The ground-state spin of Mn₈ as an 8-site fragment of the kagome lattice

Sites 1, 3 are Mn³⁺ (s = 2); sites 2, 4…8 are Mn⁴⁺ (s = 3/2). H = Σ J Sᵢ·Sⱼ over 10 bonds (model values, cm⁻¹):
J = 40 on 1–4, 3–4, 4–5, 5–6, 6–7, 6–8, 7–8
J = −20 on 2–5, 2–6
J = −4 on 1–3
Without diagonalizing, which total spin from 0 to 13 has the least energy E(S)? M is the total Sᶻ.

Bounds are rounded outwards (lower ones down, upper ones up) unless marked “about”. Differences and the percentage come from the printed bounds.

Lieb–Mattis fails on the loop 2–5–6–2, with its 1 antiferromagnetic bond. A best collinear state turns 4, 6 down and frustrates 2–6, 7–8, for an energy −796 + 2×135 = −526 and |M| = 7. Others tie with it at |M| = 1 and 4.

S(A) sums the spins on the sites A, and a ⊗ b → c gives the sizes of two spins and of their sum. In a coupled state Sᵢ acts as gᵢS(A) (projection theorem), with g = 1 at first. Joining A to B adds the energy K times the product S(A)·S(B), where K = Σ J gᵢgⱼ over the bonds between them:
  Align S(1,3) to 4: g = 1/2, inner bonds −4×4 = −16.
  S₇ with S₈, 3/2 ⊗ 3/2 → 1: product (2 − 3.75 − 3.75)/2 = −2.75, K = 40, energy −110; g scales by 1/2 and 1/2.
  S₆ with S(7,8), 3/2 ⊗ 1 → 1/2: product (0.75 − 3.75 − 2)/2 = −2.5, K = 2×40×(1/2) = 40, energy −100; g scales by (3.75 − 2.5)/0.75 = 5/3 and −2/3.
  S₅ with S(6,7,8), 3/2 ⊗ 1/2 → 1: product (2 − 3.75 − 0.75)/2 = −1.25, K = 40×(5/3) = 200/3, energy −250/3; g scales by (3.75 − 1.25)/2 = 5/4 and −1/4.
  S(1,3) with S(5,6,7,8), 4 ⊗ 1 → 5: product (30 − 20 − 2)/2 = 4, K = 0, energy 0; g scales by (20 + 4)/30 = 4/5 and 1/5.
  S(1,3,5,6,7,8) with S₄, 5 ⊗ 3/2 → 7/2: product (15.75 − 30 − 3.75)/2 = −9, K = 2×40×(2/5) + 40×(1/4) = 42, energy −378; g scales by (30 − 9)/15.75 = 4/3 and −1/3.
  S(1,3…8) with S₂, 7/2 ⊗ 3/2 → 5: product (30 − 15.75 − 3.75)/2 = 5.25, K = −20×(1/3) − 20×(−1/9) = −40/9, energy −70/3.
So min E ≤ −16 − 110 − 100 − 250/3 − 378 − 70/3 = −2132/3, with S = 5. A matrix-product state certifies E(5) ≤ −726.68. Any sector with a lower bound above that is out.

Split H − 130M into solvable pieces, whose minima add up to a lower bound. M′ is a piece's own M:
  −4 S₁·S₃ is least at 2 ⊗ 2 → 4: 4×(−4) = −16
  −20 S₂·S₅ is least at 3/2 ⊗ 3/2 → 3: 20×(−2.25) = −45
  −20 S₂·S₆ is least at 3/2 ⊗ 3/2 → 3: 20×(−2.25) = −45
  4 S₅·S₆ − 5M′ is least at 3/2 ⊗ 3/2 → 1: 4×(−2.75) − 5×1 = −16
  10 S₇·S₈ − 30M′ is least at 3/2 ⊗ 3/2 → 2: 10×(−0.75) − 30×2 = −67.5
  16 S₄·S(1,3) − 55M′ is least at 3/2 ⊗ 4 → 5/2: 16×(−7.5) − 55×(5/2) = −257.5
  24 S₄·S(1,3,5) − 75M′ is least at 3/2 ⊗ 11/2 → 4: 24×(−9.75) − 75×4 = −534
  16 S₅·S(4,6) is least at 3/2 ⊗ 3 → 3/2: 16×(−6) = −96
  10 S₆·S(5,7) − 25M′ is least at 3/2 ⊗ 3 → 3/2: 10×(−6) − 25×(3/2) = −97.5; likewise S₆·S(5,8)
  15 S(6,7,8)² − 75M′ is least at spin 3/2: 15×3.75 − 75×(3/2) = −56.25
Bonds in several pieces get their full J: 24 + 16 = 40 on 1–4, 4–5; 16 + 2×10 + 4 = 40 on 5–6; 30 + 10 = 40 on 6–7, 7–8 (and bonds equivalent by symmetry). The pieces' fields total 75 + 55 = 130 on 1, 3, 4; 0 on 2; 75 + 2×25 + 5 = 130 on 5, 6; 75 + 30 + 25 = 130 on 7, 8. The field missing on single spins costs at most 130×(3/2) = 195. Subtract the squares' s(s+1) terms, 168.75. The sum is −16 − 45 − 45 − 16 − 67.5 − 257.5 − 534 − 96 − 2×97.5 − 56.25 − 195 − 168.75 = −1692, so at M = S, E(S) ≥ −1692 + 130S. That reaches −726.68 at S ≈ 7.43, and excludes S ≥ 8.

A moment bound minimizes ⟨H⟩ requiring only ⟨O†O⟩ ≥ 0 for spin polynomials O of a given degree (at degree 3, scalars and vectors on connected sites), and that S² acts as S(S+1) in the moments used. Optimality adds two facts about a sector's lowest state: ⟨[H, Sᵢ·Sⱼ×Sₖ]⟩ = 0, and ⟨[O, [H, O]]⟩ ≥ 0 for O = Σ c Sᵢ·Sⱼ. Certified bounds on E(S) (costs are for S = 5), with a dash where one wasn't run:
S | multiplets | degree 1 (17 moments, <0.1 s) ≥ | degree 2 (201, 0.1 s) ≥ | + optimality (201, 0.2 s) ≥ | + degree 3 (568, 0.5 s) ≥ | trial ≤
0 | 460 | −784.33 | −628.85 | – | – | –
1 | 1280 | −880.54 | −680.87 | – | – | –
2 | 1835 | −923.22 | −712.37 | – | – | –
3 | 2045 | −934.09 | −720.69 | – | – | –
4 | 1930 | −942.28 | −727.91 | −726.83 | −723.66 | −722.61
5 | 1590 | −947.02 | −731.68 | −730.62 | −727.83 | −726.68
6 | 1156 | −943.82 | −712.96 | −712.43 | −710.82 | −710.70
7 | 742 | −923.37 | −652.28 | – | – | –
The spins not listed are already excluded.

Degree 1 removes none; degree 2 removes S = 0 to 3, 6 and 7; optimality removes none; degree 3 removes S = 4. E(5) is enclosed to 1.15 cm⁻¹ (0.16% of 726.68). So the ground state has S = 5, and not the collinear 1, 4 or 7. The lowest level of another spin lies between −723.66 + 726.68 = 3.02 and −722.61 + 727.83 = 5.22 cm⁻¹ higher. In H − hM, no higher spin crosses before h = −710.82 + 726.68 = 15.86 cm⁻¹, about 17 T at g = 2 (0.9337 cm⁻¹ per tesla).

Uncertified mean ⟨Sᶻᵢ⟩ at M = S = 5 in the last relaxation (trial state in brackets): 1.83 (1.84) on {1,3}, 1.36 (1.46) on {2}, −1.15 (−1.15) on {4}, 1.20 (1.17) on {5}, −0.66 (−0.65) on {6}, 0.30 (0.25) on {7,8}. Over all sites they add up to M, apart from rounding.